Weighted clusters for the spin-1 XY model with single-ion anisotropy on the Union Jack lattice, J = (1, 0.4), Δ = 0, D = 2

Spins 1 sit on the infinite Union Jack lattice (the dual of the tiling 4.8²). Its 2D cell has two sites (A, B), and A(1,0) is A shifted by (1,0) cells. Each cell's six bonds form two symmetry classes:
class 1, J₁ = 1: A–A(1,0), A–A(0,1) (making a connected net)
class 2, J₂ = 0.4: A–B, A–B(1,0), A–B(0,−1), A–B(1,−1) (making a connected net)
H = Σ J (SˣᵢSˣⱼ + SʸᵢSʸⱼ + Δ SᶻᵢSᶻⱼ) + D Σ (Sᶻᵢ)² counts each bond once, with Δ = 0, D = 2 and ħ = 1. Bound the ground-state energy per site, e.

Bounds are rounded outwards (lower ones down, upper ones up), and the levels in the term-by-term sum down. Unless stated otherwise, gaps and percentages come from the printed numbers.

Let t₁, t₂ be the means of ⟨SˣSˣ + SʸSʸ⟩ over each class, z₁, z₂ those of ⟨SᶻSᶻ⟩ over each class and q(A), q(B) those of ⟨(Sᶻ)²⟩ over each letter's sites. Then e = t₁ + 0.8 t₂ + q(A) + q(B). One bond splits by its total Sᶻ, with levels ±√2, 0, −1, 1, 0 in class 1; ±√0.32, 0, −0.4, 0.4, 0 in class 2. (Sᶻ)² is 0 or 1. Term by term, e ≥ −1.4143 − 2 × 0.5657 = −2.5457.

Any state bounds e from above. These repeat a unit along the given cell vectors, perhaps with commuting or disjoint gates on top, so that interval arithmetic can evaluate them on the infinite lattice.
optimized unit | repeated by | e ≤
four unentangled spins | (1,1) (1,−1) | −0.5625 + 10⁻⁶
one 10-site and two 1-site clusters | (2,0) (1,−3) | −0.6020
one 10-site and two 1-site clusters joined by three 3-site gates | (2,0) (1,−3) | −0.6196

For Anderson's cluster bound, spread one cell's total couplings, 2 for t₁, 1.6 for t₂, 0 for z₁, 0 for z₂, 2 for q(A) and 2 for q(B), over the matching terms in a cluster, to make an operator W. Averaged over its symmetry copies, ⟨W⟩ = 2e in the ground state, so e ≥ λ/2 for its lowest eigenvalue λ. The weights can be tuned, and other terms added with weights that cancel over equivalent places, since neither changes that average. These are five of 28 clusters tried with tuned weights, each the best trade-off of bound and simplicity in its size range, except IV, picked as a weaker contrast:
I, B with three of its four neighbours: B, A(−1,1), A(−1,0), A(0,1)
II, B with its four neighbours: B, A, A(−1,0), A(0,1), A(−1,1)
III, a class-2 bond with five of its eight neighbours: A, B, A(−1,1), A(−1,0), A(0,1), A(1,0), A(0,−1)
IV, A with six of its eight neighbours: A, B, B(0,−1), A(0,1), A(0,−1), B(1,0), B(1,−1)
V, a class-2 bond with six of its eight neighbours and one further site: A, B, A(−1,1), B(1,−1), A(1,−1), A(−1,0), A(0,1), A(1,0), A(0,−1)

The table has certified lower bounds on e, with the number of free weights in brackets. The gap is from a row's best bound to the best trial state's energy, relative to 1.9529, that state's depth below the infinite-temperature energy 4/3.
cluster | sites | bonds by class | equal weights | tuned weights | added pair terms | added three-site terms | gap | seconds
I | 4 | 2+3 | −0.9498 | −0.8618 (3) | −0.8577 (4) | −0.8482 (6) | 12% | 0.3
II | 5 | 4+4 | −0.8006 | none free | none free | none free | 9.3% | 0.2
III | 7 | 6+4 | −0.7745 | −0.7326 (11) | −0.7244 (24) | −0.7231 (82) | 5.3% | 7
IV | 7 | 2+8 | −0.8756 | −0.8433 (3) | −0.8423 (7) | −0.8407 (21) | 11% | 3
V | 9 | 8+8 | −0.7480 | −0.7184 (8) | −0.7070 (17) | not run | 4.5% | 8
On V, tuned weights close 23% of the gap from −0.7480 and added pair terms 8.9%. The 5 sites of II beat the 7 of IV by 0.0401.

Number the sites of V from 1 to 9. Each row's terms share its weight evenly.
for | terms | equal weight | mean in a ground state of that W | tuned weight
t₁ | 1–6, 1–7, 1–8, 1–9 | 1 | −0.979 | 1.71
t₁ | 3–6, 3–7, 5–8, 5–9 | 1 | −1.030 | 0.29
t₂ | 1–2, 1–4 | 0.4 | −0.087 | 0.59
t₂ | 2–3, 4–5 | 0.4 | −0.092 | 0.23
t₂ | 2–6, 2–7, 4–8, 4–9 | 0.8 | −0.121 | 0.78
z₁ | 1–6, 1–7, 1–8, 1–9 | 0 | −0.083 | −0.02
z₁ | 3–6, 3–7, 5–8, 5–9 | 0 | −0.114 | 0.02
z₂ | 1–2, 1–4 | 0 | −0.003 | 0.47
z₂ | 2–3, 4–5 | 0 | −0.004 | −0.3
z₂ | 2–6, 2–7, 4–8, 4–9 | 0 | −0.005 | −0.17
q(A) | 1 | 2/7 | 0.395 | 1.13
q(A) | 3, 5 | 4/7 | 0.308 | 0.05
q(A) | 6, 7, 8, 9 | 8/7 | 0.307 | 0.82
q(B) | 2, 4 | 2 | 0.020 | 2
Equal weights let q(A) be 0.307 on site 6 but 0.395 on the equivalent site 1. Tuning gives these two terms the weights 0.21 and 1.1, and both means become 0.338 in a mixture of the tuned W's lowest states. For total Sᶻ = 0, 1, 2, 3, 4, W's lowest levels are −1.4367, −1.4094, −1.3269, −1.1645, −0.8794, and no other sector goes below the least of them. With these rounded weights, interval Cholesky factorization proves W ≥ −1.4368, so e ≥ −0.7184.

That optimum still tells apart operators that the lattice makes equivalent. Added terms equalize the sets (a), (b) and (c) in turn, each the best of up to four tried, using six of the nine further free weights.
set | added terms | mean just before its turn | weight
(a) | Sᶻ₁Sᶻ₅, Sᶻ₁Sᶻ₃ | −0.012 | 0.841
(a) | Sᶻ₆Sᶻ₇, Sᶻ₈Sᶻ₉ | −0.055 | 0.242
(a) | Sᶻ₆Sᶻ₉, Sᶻ₇Sᶻ₈ | −0.043 | −1.083
(b) | SˣSˣ + SʸSʸ on 1–3, 1–5 | 0.948 | 0.038
(b) | SˣSˣ + SʸSʸ on 6–7, 8–9 | 0.949 | 0.48
(b) | SˣSˣ + SʸSʸ on 6–9, 7–8 | 0.930 | −0.518
(c) | (Sᶻ₁)²(Sᶻ₅)², (Sᶻ₁)²(Sᶻ₃)² | 0.117 | −0.081
(c) | (Sᶻ₆)²(Sᶻ₇)², (Sᶻ₈)²(Sᶻ₉)² | 0.117 | −0.155
(c) | (Sᶻ₆)²(Sᶻ₉)², (Sᶻ₇)²(Sᶻ₈)² | 0.127 | 0.236
The 14 earlier weights are now 1.816, 0.184, 0.609, 0.199, 0.792, 0.072, −0.072, 0.736, −0.2, −0.536, 1.331, 0.073, 0.596, 2. With this rounding, W ≥ −1.4139, so e ≥ −0.7070, a gain of 0.0114. With unrounded weights, the three steps bring 74%, 19% and 7% of the gain.

So −0.7070 ≤ e ≤ −0.6196, which is 0.0571 to 0.1445 below the unentangled state's −0.5625. Diagonalizing 10 sites with periods (2,−1) (1,2) gives an uncertified −0.2621, which the upper bound rules out for the infinite lattice.
uncertified mean | optimum of cluster V | best trial state | difference × coefficient in e
t₁ | −0.9847 | −0.9507 | 0.0340
t₂ | −0.0973 | −0.0456 | 0.0414
z₁ | −0.0678 | −0.0424 | 0.0000
z₂ | −0.0027 | −0.0006 | 0.0000
q(A) | 0.3396 | 0.3625 | 0.0229
q(B) | 0.0160 | 0.0049 | −0.0111
The last column adds up to 0.0872, which differs from cluster V's gap of 0.0874 owing to rounding.

Retuning cluster III, without added terms, at other values of D gives these bounds, beside some of its uncertified means:
D | e ≥ | q(A) | q(B)
0.5 | −1.0464 | 0.44 | 0.05
1 | −0.9305 | 0.40 | 0.04
1.5 | −0.8264 | 0.37 | 0.03
2.5 | −0.6485 | 0.30 | 0.02
3 | −0.5739 | 0.26 | 0.02
4 | −0.4522 | 0.19 | 0.01
Used as a trial state at another D, the original ground state has energy e + (0.5 q(A) + 0.5 q(B))(D − 2), which can't be below that row's bound. Since e ≤ −0.6196, D = 4 gives 0.5 q(A) + 0.5 q(B) ≥ (−0.4522 + 0.6196)/2 ≥ 0.083 and D = 0.5 gives 0.5 q(A) + 0.5 q(B) ≤ (−1.0464 + 0.6196)/(−1.5) ≤ 0.285.